Choosing operators to bound an ionization energy: one C=C bond of methylenecyclobutane with its H6–C1–C2–C3 dihedral at 30°

Methylenecyclobutane (C₅H₈, SMILES C=C1CCC1, with its heavy atoms numbered from the left), turned about its C1–C2 bond so that the dihedral H6–C1–C2–C3 is 30° (from 0°). Bond lengths in Å: C1–C2 1.32. We keep 4 electrons in 4 localized RHF/6-31G orbitals, and freeze the other 34. Filled in the mean field: 1 = σ(C1–C2), 2 = π(C1–C2). Empty: 3 = π*(C1–C2), 4 = σ*(C1–C2).

Let a_p and b_p remove an up and a down electron from orbital p, and E_pq = a_p†a_q + b_p†b_q. Then H = Σ h_pq E_pq + ½ Σ (pq|rs) (E_pq E_rs − δ_qr E_ps) is defined by these rounded integrals, with h_pq = h_qp and (pq|rs) = (qp|rs) = (rs|pq). Any others are set to zero. That can drop small repulsion integrals. With that and the rounding, this H is only a model of the active space. Energies are in millihartree.
h11 = −2609, h22 = −1780, h33 = −1513, h44 = −1250, h14 = 5, h23 = 12
(11|11) = 763, (11|22) = 515, (11|33) = 526, (11|44) = 690, (22|22) = 452, (22|33) = 466, (22|44) = 501, (33|33) = 508, (33|44) = 535, (44|44) = 680
(12|12) = 64, (13|13) = 27, (14|14) = 145, (23|23) = 138, (24|24) = 27, (34|34) = 42
(11|14) = −10, (11|23) = −10, (22|14) = 3, (22|23) = 4, (33|14) = −18, (33|23) = −21, (44|14) = −8, (44|23) = −7
(12|13) = −5, (12|24) = 2, (12|34) = 48, (13|24) = 26, (13|34) = −6, (14|23) = 108

Let E₁ be the lowest energy of this finite-basis H for 4 electrons with total spin 0 (sector 1), and E₂ that for 3 electrons with total spin 1/2 (sector 2), in the same orbitals. To bound E₂ − E₁ we need both energies from both sides. ⟨H⟩ is linear in the moments γ_pq = ⟨E_pq⟩ and Γ(pq|rs) = ⟨E_pq E_rs⟩ − δ_qr γ_ps, the spin-free one- and two-electron reduced density matrices (RDMs). As H is real, we can take the state to be real, with γ_pq = γ_qp and Γ(pq|rs) = Γ(rs|pq) = Γ(qp|sr). Minimizing ⟨H⟩ over all values of the moments that meet a chosen set of necessary conditions is a semidefinite program, and gives a lower bound (the variational 2-RDM method, or bootstrap).

Our operators are the excitations E_pq, the triplet excitations M_pq = √6 b_p†a_q, the singlet pairs S_pq = b_q a_p + b_p a_q, the triplet pairs T_pq = √6 a_q a_p, the hole pairs S† and T†, and c_p = √2 a_p and c†. The square roots only clear fractions. Averaging a state over all directions of its spin leaves γ and Γ unchanged, so we always do so, for trial states too. Then γ and Γ determine the averages of our operators' products. Normal ordering gives
⟨E_pq†E_rs⟩ = δ_pr γ_qs + Γ(qp|rs)
⟨M_pq†M_rs⟩ = 3δ_pr γ_qs − Γ(qp|rs) − 2Γ(qs|rp)
⟨S_pq†S_rs⟩ = Γ(pr|qs) + Γ(ps|qr)
⟨T_pq†T_rs⟩ = Γ(pr|qs) − Γ(ps|qr)
For holes, add 2δ_pq w_rs + 2δ_rs w_pq − δ_ps w_rq − δ_rq w_ps to each Γ(pq|rs), where w = δ − γ.

The N-representability conditions that we impose are:
- Sum rules, two for the number of electrons and one for the total spin: in sector 1, Σ γ_pp = 4, Σ_r Γ(pq|rr) = 3γ_pq and Σ_r Γ(pr|rq) = 0, and in sector 2, Σ γ_pp = 3, Σ_r Γ(pq|rr) = 2γ_pq and Σ Γ(pq|qp) = 0.
- Box bounds: 0 ≤ γ_pp ≤ 2, 0 ≤ Γ(pp|qq) ≤ 4, and any other γ is within ±1 and Γ within ±2.
- ⟨A†A⟩ ≥ 0 for each single operator A above.
- The square O†O has ⟨O†O⟩ ≥ 0 for every real combination O of the operators in a chosen basis, so that their moment matrix ⟨A†B⟩ is positive semidefinite. It has a block for each type of operator, and the constant 1 counts as type E. Complete blocks give the P (S, T), Q (S†, T†) and G (E, M) conditions.

This H is small enough to diagonalize, so we do that first. To make a trial state for each sector, we take the main kets of its exact lowest state, and optimize and round their amplitudes. Each trial state, which we don't normalize, gives an upper bound. In its kets, pq creates the singlet pair a_p†b_q† + a_q†b_p†, pp creates a_p†b_p†, and a lone p creates a_p†.
ψ₁ = 500|11 22⟩ − 85|11 33⟩ − 25|22 44⟩ − 14|14 23⟩ + 11|12 34⟩ − 7|11 44⟩ − 7|22 33⟩ + 7|33 44⟩ − 6|11 23⟩
Its energy is U₁ ≈ −5679.474, and its correlation energy, counted from its first ket, is 48. The orbitals hold 1.99, 1.94, 0.06 and 0.01 electrons.

ψ₂ = 100|11 2⟩ − 5|44 2⟩ − 4|14 3⟩ − 2|33 2⟩ + 2|34 1⟩
Its energy is U₂ ≈ −5287.303, and its correlation energy, counted from its first ket, is 18.3. The orbitals hold 1.99, 0.99, 0.01 and 0.01 electrons. We also solve each sector with complete blocks beforehand, and use those bounds and the exact energies to decide when to stop.

Each sector's gap is its U minus its lower bound, a gain is a rise of that bound, and the window on E₂ − E₁ is the sum of the two gaps. We use one basis for both sectors. We start with the operators that act only within orbitals {1, 4}:
Block E: 1, E11, E14, E41, E44
Block M: M11, M14, M41, M44
Block S: S11, S14, S44
Block S†: S11†, S14†, S44†
Block T: T14
Block T†: T14†
Block c: c1, c4
Block c†: c1†, c4†
The bounds are then −8008 and −7633.

At each step we look for single operators or groups of up to three that would rule out either sector's minimizer, and shortlist them by cheap estimates that use the trial states. We try each candidate by solving both sectors again, and keep the one that narrows the window most per operator. Those that we show or work through are picked afterwards: the winner, the best for each sector alone, and a sample that favours the better ones. We give each with the lowest eigenvalue that its block would have at each sector's minimizer. It can gain only where that is negative. Choices are made before rounding, and ties or very near ties are broken arbitrarily. Gains, losses and computed bounds follow from the rounded gaps, so a very small gain or loss shows as zero. Moments, matrix entries, weights and other diagnostics are each rounded from unrounded values, so they can disagree in the last digits, or show as zero when small. Numbers are computed in floating point unless they are called proved. Proved bounds are rounded outwards, and their differences come from the printed numbers. By the minimizer we mean the optimal moments, taken near their analytic centre if they aren't unique.

The dual solution is a certificate: it writes ⟨H⟩ as the bound plus nonnegative terms, such as weighted squares. A term's slack is its value in ψ, so the slacks add up to the gap and show where the bound, or ψ, falls short. In a tight certificate, an operator's square can therefore have a large weight only if the operator nearly annihilates ψ. A certificate's split into squares isn't unique, so squares that we quote in different places can come from different splits.

Step 1. The gaps are 2329 and 2346. We try 20 candidates, and show 7.
The minimizer in sector 2 has Γ(14|32) = −2 (0.00 in ψ₂; coefficient 216 in ⟨H⟩, counting every term with this moment), γ33 = 0, γ44 = 0.01, Γ(14|41) = 0 and Γ(23|32) = 0. For O = E14 + E23,
⟨O†O⟩ = [γ44 + Γ(14|41)] + [γ33 + Γ(23|32)] + 2Γ(14|32) = 0.01 + 0.00 − 4.00 = −3.99, against 0.03 in ψ₂.
add | eigenvalue in sector 1 | in sector 2 | gain in sector 1 | in sector 2
E12, E43 | −2.0 | −2.0 | 192 | 192
E23 | −3.1 | −2.9 | 803 | 814
M22 | −7.4 | −5.8 | 48 | 12
S23, S33 | −10 | −10 | 450 | 446
S33 | −6.5 | −6.5 | 161 | 162
S23†, S33† | −8.4 | −8.1 | 335 | 309
S33† | −4.7 | −4.7 | 80 | 81
We keep E23, which moves an electron from π*(C1–C2) to π(C1–C2). Since E23 takes an electron from the nearly empty π*(C1–C2), it nearly annihilates ψ₂, and its square averages to only 0.0059 there. The new certificate in sector 2 has E23 in the square of E23 + 0.33 E14 + 0.33 E41 + …, with weight 326, and its cross terms with E23 supply all of the coefficient 216 of Γ(14|32) in ⟨H⟩.

Step 2. The gaps are 1526 and 1532. We try 18 candidates, and show 7.
The minimizer in sector 2 has Γ(23|23) = −2 (0.00 in ψ₂; coefficient 138 in ⟨H⟩), γ22 = 0.79, γ33 = 0.21 and Γ(23|32) = 0. For O = E23 + 0.9 E32,
⟨O†O⟩ = [γ33 + Γ(23|32)] + 0.81[γ22 + Γ(23|32)] + 1.8Γ(23|23) = 0.21 + 0.64 − 3.60 = −2.75, against 0.81 in ψ₂.
add | eigenvalue 1 | eigenvalue 2 | gain 1 | gain 2
E32 | −1.3 | −1.7 | 314 | 320
M23 | −7.8 | −6.2 | 306 | 273
S22 | −5.0 | −6.5 | 74 | 183
S23, S33 | −10 | −10 | 483 | 489
S22† | −6.5 | −6.1 | 187 | 165
S33† | −5.0 | −5.0 | 87 | 88
T13, T24 | −1.7 | −1.7 | 189 | 189
We keep E32, which moves an electron from π(C1–C2) to π*(C1–C2). To see why E14 and E32 go together, note that E14|14 3⟩ = 2 E32|11 2⟩ and E14|34 1⟩ = −E32|11 2⟩. In ψ₂, |14 3⟩, |34 1⟩ and |11 2⟩ have amplitudes −4, 2 and 100, so they cancel in E14 + 0.1 E32. Its square averages to 0.0050 in ψ₂, against 0.015 for E14 alone. The new certificate in sector 2 has E32 in the square of E14 + 0.79 E23 + 0.23 E32 + 0.09 E41 + …, with weight 371, and its cross terms with E32 supply all of the coefficient 138 of Γ(23|23) in ⟨H⟩.

Step 3. The gaps are 1212 and 1212. We try 18 candidates, and show 8.
The minimizer in sector 2 has Γ(12|31) = 2 (0.00 in ψ₂; coefficient −10 in ⟨H⟩), γ11 = 1.99, γ33 = 0.03, Γ(11|11) = 1.99, Γ(11|23) = 0.03, Γ(22|33) = 0 and Γ(23|32) = 0. For O = M11 + M23,
⟨O†O⟩ = [3γ11 − 3Γ(11|11)] + [3γ33 − 2Γ(22|33) − Γ(23|32)] − 2[Γ(11|23) + 2Γ(12|31)] = 0.00 + 0.09 − 8.06 = −7.97, against 0.03 in ψ₂.
add | eigenvalue 1 | eigenvalue 2 | gain 1 | gain 2
E12, E34, E43 | −4.0 | −4.0 | 465 | 467
M13, M24 | −6.0 | −6.0 | 287 | 287
M23 | −7.5 | −6.3 | 292 | 286
M32 | −5.2 | −5.0 | 119 | 120
S33 | −6.5 | −6.5 | 160 | 161
S22† | −6.5 | −6.5 | 188 | 180
S23† | −5.6 | −5.2 | 226 | 222
T13, T24 | −2.0 | −2.0 | 189 | 190
We keep M23, which moves an electron from π*(C1–C2) to π(C1–C2) and flips its spin. Since M23 puts an electron into the nearly full π(C1–C2), it nearly annihilates ψ₁, and its square averages to only 0.17 there. The new certificate in sector 1 has M23 in the square of M23 − 0.46 M14 − 0.25 M41 + 0.05 M11 + …, with weight 52, and its cross terms with M23 supply all of the coefficient 96 of Γ(12|34) in ⟨H⟩.

Step 4. The gaps are 920 and 926. We try 17 candidates, and show 6.
Sector 1. Slack in each block or other part of the certificate, leaving out any that rounds to zero: box bounds 883, single operators 2, E 7, M 28.
Sector 1. The off-diagonal moments that lower the minimizer's energy most, relative to ψ₁, are Γ(12|43) = −2 (0.00 in ψ₁; coefficient 96 in ⟨H⟩), Γ(12|12) = −2 (0.01 in ψ₁; coefficient 64 in ⟨H⟩) and Γ(13|42) = −2 (0.00 in ψ₁; coefficient 52 in ⟨H⟩).
The minimizer in sector 2 has Γ(13|43) = 2 (0.00 in ψ₂; coefficient −12 in ⟨H⟩), Γ(23|33) = 2 (0.00 in ψ₂; coefficient −42 in ⟨H⟩), Γ(13|42) = −2 (0.00 in ψ₂; coefficient 52 in ⟨H⟩), Γ(11|44) = 0.00, Γ(12|43) = −2, Γ(14|41) = 0.00, Γ(22|33) = 0, Γ(23|32) = 0 and Γ(33|33) = 0. For O = S14 + S23 − S33,
⟨O†O⟩ = [Γ(11|44) + Γ(14|41)] + [Γ(22|33) + Γ(23|32)] + 2Γ(33|33) + 2[Γ(12|43) + Γ(13|42)] − 4Γ(13|43) − 4Γ(23|33) = 0.00 + 0.00 + 0.00 − 8.00 − 8.00 − 8.00 = −24.00, against less than 0.1 in ψ₂.
add | eigenvalue 1 | eigenvalue 2 | gain 1 | gain 2
E12, E31, E34 | −3.5 | −3.5 | 241 | 234
E22 | −3.1 | −3.6 | 183 | 184
E33 | −3.6 | −3.8 | 183 | 184
S23, S33 | −10 | −10 | 475 | 488
S22† | −6.4 | −6.3 | 176 | 173
S23†, S33† | −10 | −9.3 | 399 | 363
We keep S23 and S33.

Step 5. The gaps are 445 and 438. We try 17 candidates, and show 10.
Sector 2. Slack by part: box bounds 394, single operators 1, E 22, M 20, S 1.
Sector 2. Terms with most slack, taking at most one from each block: 64(2 + Γ(12|12)) has 128; 44(2 + Γ(12|43)) has 88; 42(2 − Γ(14|33)) has 84.
The minimizer in sector 1 has Γ(12|42) = −2 (0.00 in ψ₁; coefficient 4 in ⟨H⟩), γ11 = 1.99, γ22 = 1.81, γ44 = 0.01, Γ(11|44) = 0.01, Γ(14|41) = 0.01 and Γ(22|22) = 1.80. For O = S14† + S22†,
⟨O†O⟩ = [2 − γ11 − γ44 + Γ(11|44) + Γ(14|41)] + [4 − 4γ22 + 2Γ(22|22)] + 4Γ(12|42) = 0.02 + 0.36 − 8.00 = −7.62, against 0.12 in ψ₁.
add | eigenvalue 1 | eigenvalue 2 | gain 1 | gain 2
E21, E24 | −1.9 | −1.5 | 31 | 8
E24, E42 | −1.3 | −1.6 | 50 | 51
E33 | −2.4 | −2.5 | 84 | 84
M32 | −0.93 | −0.82 | 34 | 27
M33 | −7.4 | −7.2 | 48 | 36
S22 | −5.1 | −6.6 | 96 | 211
S22† | −6.3 | −6.3 | 175 | 173
S23† | −0.12 | 0.0037 | 0 | 0
T23 | −4.0 | −4.0 | 88 | 88
T23† | −4.0 | −2.8 | 88 | 83
We keep S22†, which puts a singlet pair into π(C1–C2).

Step 6. The gaps are 269.5 and 264.6. We try 16 candidates, and show 7.
The minimizer in sector 1 has Γ(12|43) = −2 (0.00 in ψ₁; coefficient 96 in ⟨H⟩), Γ(13|42) = 2.00 (0.00 in ψ₁; coefficient 52 in ⟨H⟩), Γ(11|44) = 0.00, Γ(14|41) = 0.00, Γ(22|33) = 0.00 and Γ(23|32) = 0.00. For O = T14 + T23,
⟨O†O⟩ = [Γ(11|44) − Γ(14|41)] + [Γ(22|33) − Γ(23|32)] + 2[Γ(12|43) − Γ(13|42)] = 0.00 + 0.00 − 8.00 = −8.00, against less than 0.01 in ψ₁.
add | eigenvalue 1 | eigenvalue 2 | gain 1 | gain 2
E22 | −1.9 | −2.3 | 84.0 | 83.9
M22 | −7.4 | −6.1 | 48.3 | 12.0
S12, S24 | −3.2 | −3.6 | 61.5 | 15.7
S13†, S34† | −3.2 | −3.2 | 61.5 | 45.9
S33† | −0.72 | −0.14 | 25.2 | 3.7
T23 | −4.0 | −4.0 | 87.9 | 88.0
T23† | −4.0 | −2.8 | 87.9 | 83.0
We keep T23, which takes a triplet pair from π(C1–C2) and π*(C1–C2).

Step 7. The gaps are 181.6 and 176.6. We try 12 candidates, and show 7.
Sector 1. Slack by part: box bounds 116, single operators 2, E 12, M 32, S 10, S† 10.
Sector 1. Terms with most slack: 40(2 − Γ(14|33)) has 79; the square of M23 − 0.46 M14 − 0.31 M41 + 0.07 M11 + … with weight 43 has 31; 12(2 + Γ(12|24)) has 25.
Sector 1. Off the diagonal, the energy is lowered most by Γ(14|33) = 2 (0.00 in ψ₁; coefficient −36 in ⟨H⟩), Γ(13|24) = −0.92 (0.01 in ψ₁; coefficient 52 in ⟨H⟩) and Γ(23|23) = −0.63 (−0.33 in ψ₁; coefficient 138 in ⟨H⟩).
The minimizer in sector 1 has Γ(14|22) = −2 (0.00 in ψ₁; coefficient 6 in ⟨H⟩). For A = E14, B = E22 and C = E11,
⟨A†A⟩ = γ44 + Γ(14|41) = 0.02
⟨A†B⟩ = Γ(14|22) = −2, ⟨B†B⟩ = γ22 + Γ(22|22) = 3.55
⟨A†C⟩ = γ14 + Γ(11|14) = 0.00, ⟨B†C⟩ = Γ(11|22) = 3.54, ⟨C†C⟩ = γ11 + Γ(11|11) = 3.97
So O = A + 0.7B − 0.5C has ⟨O†O⟩ = −2.5, against 0.20 in ψ₁.
add | eigenvalue 1 | eigenvalue 2 | gain 1 | gain 2
E22 | −1.9 | −2.3 | 83.9 | 83.9
E33 | −2.3 | −2.5 | 83.9 | 83.9
M33 | −7.4 | −7.2 | 48.2 | 36.0
S12, S24 | −3.2 | −3.6 | 61.4 | 15.7
S13†, S34† | −3.2 | −3.2 | 61.4 | 45.9
S23† | −0.11 | −0.00010 | 0.2 | 0.0
S33† | −0.72 | −0.14 | 25.2 | 3.7
We keep E22, which counts the electrons in π(C1–C2).

Step 8. The gaps are 97.7 and 92.7. We try 13 candidates, and show 7.
Sector 1. Terms with most slack: the square of M23 − 0.46 M14 − 0.31 M41 + 0.1 M11 + … with weight 43 has 31; 14(2 + Γ(12|24)) has 29; the square of E23 + 0.39 E14 + 0.38 E32 + 0.08 E41 + … with weight 182 has 12.
Sector 2. Off the diagonal, the energy is lowered most by Γ(23|23) = −0.36 (0.00 in ψ₂; coefficient 138 in ⟨H⟩), Γ(13|24) = −0.80 (0.02 in ψ₂; coefficient 52 in ⟨H⟩) and Γ(13|34) = 2 (0.00 in ψ₂; coefficient −12 in ⟨H⟩).
The minimizer in sector 2 has Γ(13|34) = 2 (0.00 in ψ₂; coefficient −12 in ⟨H⟩), γ33 = 0.16, Γ(13|31) = −0.15 and Γ(34|43) = 0. For O = E13 − E43,
⟨O†O⟩ = [γ33 + Γ(13|31)] + [γ33 + Γ(34|43)] − 2Γ(13|34) = 0.01 + 0.16 − 4.00 = −3.83, against 0.01 in ψ₂.
add | eigenvalue 1 | eigenvalue 2 | gain 1 | gain 2
E13, E43 | −1.9 | −1.9 | 31.2 | 23.6
M32 | −1.1 | −1.1 | 37.3 | 32.8
S13, S34 | −1.9 | −1.9 | 31.5 | 23.8
S22 | −0.72 | −1.7 | 24.8 | 45.9
S12†, S24† | −1.9 | −1.5 | 31.6 | 7.7
S13†, S34† | −1.3 | −1.3 | 29.5 | 21.9
S33† | −0.72 | −0.14 | 25.2 | 3.7
We keep S22, which takes a singlet pair from π(C1–C2).

Step 9. The gaps are 72.9 and 46.8. We try 12 candidates, and show 8.
Sector 2. Terms with most slack: 12(2 − Γ(13|34)) has 24; the square of M23 − 0.17 M14 − 0.13 M41 + … with weight 105 has 12; 4.0(2 + Γ(12|24)) has 8.
The minimizer in sector 1 has Γ(12|24) = −2 (0.00 in ψ₁; coefficient 4 in ⟨H⟩), γ22 = 1.84, γ44 = 0.02, Γ(11|44) = 0.01, Γ(14|22) = −0.01, Γ(14|41) = 0.01 and Γ(22|22) = 1.84. For O = M14 − M22,
⟨O†O⟩ = [3γ44 − 2Γ(11|44) − Γ(14|41)] + [3γ22 − 3Γ(22|22)] + 2[2Γ(12|24) + Γ(14|22)] = 0.03 + 0.00 − 8.02 = −7.99, against 0.04 in ψ₁.
add | eigenvalue 1 | eigenvalue 2 | gain 1 | gain 2
E12, E42 | −1.3 | −1.6 | 29.6 | 7.9
M22 | −4.7 | −3.4 | 32.4 | 8.0
M32 | −0.76 | −0.21 | 25.7 | 10.5
M33 | −4.7 | −4.7 | 32.4 | 23.9
S13, S34 | −1.9 | −2.0 | 31.6 | 23.7
S12†, S24† | −1.9 | −1.6 | 31.5 | 7.6
S13†, S34† | −1.3 | −1.2 | 29.0 | 21.0
S33† | −0.11 | −0.019 | 3.0 | 1.3
We keep M33, which flips the spin in π*(C1–C2).

Step 10. The gaps are 40.5 and 22.87. We try 12 candidates, and show 5.
The minimizer in sector 1 has Γ(13|24) = −0.74 (0.01 in ψ₁; coefficient 52 in ⟨H⟩). For A = S12† and B = S34†,
⟨A†A⟩ = 2 − γ11 − γ22 + Γ(11|22) + Γ(12|21) = 0.01
⟨A†B⟩ = Γ(13|24) + Γ(14|23) = −0.91, ⟨B†B⟩ = 2 − γ33 − γ44 + Γ(33|44) + Γ(34|43) = 1.84
So O = A + 0.4B has ⟨O†O⟩ = −0.42, against 0.21 in ψ₁.
add | eigenvalue 1 | eigenvalue 2 | gain 1 | gain 2
E24, E31 | −0.25 | −0.051 | 19.9 | 1.88
M32 | −0.76 | −0.27 | 25.9 | 10.60
S12, S34 | −0.37 | −0.19 | 32.3 | 12.54
S12†, S34† | −0.37 | −0.10 | 30.6 | 6.72
S33† | −0.10 | −0.019 | 2.8 | 1.26
We keep M32, which moves an electron from π(C1–C2) to π*(C1–C2) and flips its spin. The new certificate in sector 1 has M32 in the square of M14 + 0.26 M23 − 0.2 M33 − 0.15 M32 + …, with weight 80, and its cross terms with M32 supply 47 of the coefficient 52 of Γ(13|24) in ⟨H⟩.

Step 11. The gaps are 14.61 and 12.27. We try 11 candidates, and show 7.
The minimizer in sector 2 has Γ(12|24) = −2 (0.00 in ψ₂; coefficient 4 in ⟨H⟩), γ22 = 1.00, γ44 = 0.01, Γ(11|44) = 0.00, Γ(14|22) = 0.00, Γ(14|41) = 0.00 and Γ(22|22) = 0.00. For O = M14 − 0.7 M22,
⟨O†O⟩ = [3γ44 − 2Γ(11|44) − Γ(14|41)] + 0.49[3γ22 − 3Γ(22|22)] + 1.4[2Γ(12|24) + Γ(14|22)] = 0.03 + 1.47 − 5.60 = −4.10, against 1.5 in ψ₂.
add | eigenvalue 1 | eigenvalue 2 | gain 1 | gain 2
E12, E43 | −0.061 | −0.0067 | 7.37 | 0.44
E21, E24 | 0 | −1.6 | 0.00 | 7.56
E21, E34 | −0.061 | 0 | 7.98 | 0.00
E21, E34, E43 | −0.071 | 0 | 9.27 | 0.00
M22 | 0 | −3.3 | 0.00 | 7.98
S12†, S24† | 0 | −1.6 | 0.00 | 7.72
T13, T24 | −0.068 | −0.0025 | 0.11 | 0.08
We keep M22, which flips the spin in π(C1–C2).

Step 12. The gaps are 14.61 and 4.29. We try 9 candidates, and show 7.
Sector 2. Terms with most slack: the square of M14 − 0.13 M23 − 0.07 M32 − 0.07 M11 + … with weight 193 has 1.7; the square of S33 − 0.47 S23 + 0.38 S22 + 0.09 S44 + … with weight 108 has 0.6.
The minimizer in sector 2 has Γ(13|24) = −0.054 (0.02 in ψ₂; coefficient 52 in ⟨H⟩), Γ(11|22) = 1.98, Γ(12|21) = −1.00, Γ(14|23) = −0.110, Γ(33|44) = 0 and Γ(34|43) = 0. For O = S34 + 0.2 S12,
⟨O†O⟩ = [Γ(33|44) + Γ(34|43)] + 0.04[Γ(11|22) + Γ(12|21)] + 0.4[Γ(13|24) + Γ(14|23)] = 0.000 + 0.039 − 0.066 = −0.027, against 0.014 in ψ₂.
add | eigenvalue 1 | eigenvalue 2 | gain 1 | gain 2
E12, E43 | −0.061 | −0.0067 | 7.37 | 0.44
E21, E34 | −0.061 | 0 | 7.98 | 0.00
M13, M42 | 0 | −0.016 | 0.00 | 0.51
S12, S34 | −0.046 | −0.027 | 6.64 | 2.23
S23† | −0.0076 | −0.00015 | 0.01 | 0.00
S33† | −0.12 | −0.0064 | 3.54 | 0.17
T13†, T24† | −0.068 | 0.0063 | 0.11 | 0.00
We keep S12 and S34. Note that S34|12 34⟩ = −2 S12|11 22⟩ and S34|14 23⟩ = S12|11 22⟩. In ψ₁, |12 34⟩, |14 23⟩ and |11 22⟩ have amplitudes 11, −14 and 500, so they cancel in S34 + 0.072 S12. Its square averages to 0.00015 in ψ₁, against 0.010 for S34 alone. The new certificate in sector 1 has S12 in the square of S34 + 0.1 S12, with weight 310, and its cross terms with S12 supply 65 of the coefficient 216 of Γ(14|23) in ⟨H⟩.

Step 13. The gaps are 7.97 and 2.062. We try 11 candidates, and show 8.
The minimizer in sector 1 has Γ(13|13) = −0.123 (−0.03 in ψ₁; coefficient 27 in ⟨H⟩), Γ(12|12) = −0.014 (0.006 in ψ₁; coefficient 64 in ⟨H⟩), γ11 = 1.981, γ22 = 1.928, γ33 = 0.07, Γ(11|11) = 1.977, Γ(22|22) = 1.926, Γ(23|23) = −0.34 and Γ(33|33) = 0.07. For O = S11† + 0.9 S22† + 0.2 S33†,
⟨O†O⟩ = [4 − 4γ11 + 2Γ(11|11)] + 0.81[4 − 4γ22 + 2Γ(22|22)] + 0.04[4 − 4γ33 + 2Γ(33|33)] + 3.6Γ(12|12) + 0.8Γ(13|13) + 0.72Γ(23|23) = 0.030 + 0.113 + 0.154 − 0.050 − 0.098 − 0.245 = −0.096, against 0.020 in ψ₁.
add | eigenvalue 1 | eigenvalue 2 | gain 1 | gain 2
E12, E21, E34 | −0.030 | −0.000073 | 2.99 | 0.002
E12, E43 | −0.027 | −0.0038 | 2.25 | 0.165
E21, E34 | −0.026 | 0 | 2.29 | 0.000
S23† | −0.057 | −0.00049 | 0.10 | 0.013
S33† | −0.074 | −0.0038 | 1.91 | 0.184
T13, T24 | −0.034 | −0.0080 | 1.36 | 0.089
T13, T24, T34 | −0.034 | −0.0093 | 1.40 | 0.113
T13†, T24† | −0.034 | 0.0043 | 1.36 | 0.000
We keep S33†, which puts a singlet pair into π*(C1–C2). Note that S22†|11 33⟩ = S33†|11 22⟩. These kets have amplitudes −85 and 500 in ψ₁, so they cancel in S22† + 0.17 S33†. Its square averages to 0.0009 in ψ₁, against 0.11 for S22† alone. The new certificate in sector 1 has S33† in the square of S11† + 0.73 S22† + 0.16 S33† + 0.09 S44† + …, with weight 21, and its cross terms with S33† supply 13 of the coefficient 27 of Γ(13|13) in ⟨H⟩.

Step 14. The gaps are 6.06 and 1.878. We try 10 candidates, and show 8.
The minimizer in sector 2 has Γ(12|34) = −0.0068 (−0.0040 in ψ₂; coefficient 96 in ⟨H⟩). For A = E12 and B = E43,
⟨A†A⟩ = γ22 + Γ(12|21) = 0
⟨A†B⟩ = Γ(12|34) = −0.0068, ⟨B†B⟩ = γ33 + Γ(34|43) = 0.007
So O = A + 0.6B has ⟨O†O⟩ = −0.0056, against 0.00069 in ψ₂.
add | eigenvalue 1 | eigenvalue 2 | gain 1 | gain 2
E12, E13, E43 | −0.025 | −0.0059 | 2.62 | 0.226
E12, E43 | −0.025 | −0.0043 | 2.61 | 0.183
E21, E34 | −0.024 | 0 | 2.61 | 0.000
M13, M21 | −0.084 | 0 | 0.10 | 0.000
S13 | −0.000020 | −0.00075 | 0.01 | 0.030
S24 | −0.0032 | −0.0051 | 0.03 | 0.029
T13, T24 | −0.033 | −0.0075 | 1.04 | 0.074
T13†, T24† | −0.033 | 0.0035 | 1.04 | 0.000
We keep E12 and E43.

With 17 operators added, the gaps are 3.45 and 1.695. We stop here to keep the program small. Complete blocks would leave 0.991 and 1.233. This is what each of the earlier choices is now worth:
operators | loss in sector 1 if removed | in sector 2
E23 | 57.4 | 9.70
E32 | 64.5 | 28.03
M23 | 2.07 | 0.890
S23, S33 | 380 | 398
S22† | 110.4 | 8.21
T23 | 87.8 | 88.0
E22 | 67.9 | 68.0
S22 | 1.82 | 19.36
M33 | 0.00 | 24.61
M32 | 1.34 | 0.226
M22 | 0.00 | 7.93
S12, S34 | 0.40 | 1.96
S33† | 2.27 | 0.202

The sum-of-squares certificate for the conditions that we chose, rounded to rational numbers and verified in exact arithmetic, proves E₁ ≥ −5682.93. These are some of its main squares:
weight | operator | slack
559 | E14 + 0.26 E23 + 0.13 E32 + 0.16 + … | 0.33
265 | E12 + 0.5 E43 | 0.33
110 | E23 + 0.17 E32 − 0.16 E44 + 0.29 + … | 0.18
55 | M14 + 0.76 M23 + 0.45 M33 + 0.37 M22 + … | 0.14
Note that E14|14 23⟩ = 2 E32|11 22⟩ and E14|12 34⟩ = −E32|11 22⟩. In ψ₁, |14 23⟩, |12 34⟩ and |11 22⟩ have amplitudes −14, 11 and 500, so they cancel in E14 + 0.078 E32. Its square averages to 0.0050 in ψ₁, against 0.017 for E14 alone.

The sum-of-squares certificate for the conditions that we chose, rounded to rational numbers and verified in exact arithmetic, proves E₂ ≥ −5288.998. These are some of its main squares:
weight | operator | slack
693 | E14 + 0.13 E23 + 0.11 E32 + 0.08 + … | 0.21
237 | S34 + 0.1 S12 | 0.07
110 | M44 + 0.8 M11 + 0.53 M33 − 0.07 M14 + … | 0.62
74 | M14 − 0.17 M23 − 0.15 M11 + 0.1 M33 + … | 0.13
Note that S34|14 3⟩ = S12|11 2⟩ and S34|34 1⟩ = −2 S12|11 2⟩. In ψ₂, |14 3⟩, |34 1⟩ and |11 2⟩ have amplitudes −4, 2 and 100, so they cancel in S34 + 0.08 S12. Its square averages to 0 in ψ₂, against 0.0063 for S34 alone.

With the trial states, we have proved −5682.93 ≤ E₁ ≤ −5679.47 and −5289.00 ≤ E₂ ≤ −5287.30, and so 390.47 ≤ E₂ − E₁ ≤ 395.63. In particular, sector 1 is the lower. This holds for this rounded H, and is not a bound for the real molecule. Our earlier diagonalization gave E₂ − E₁ ≈ 392.15.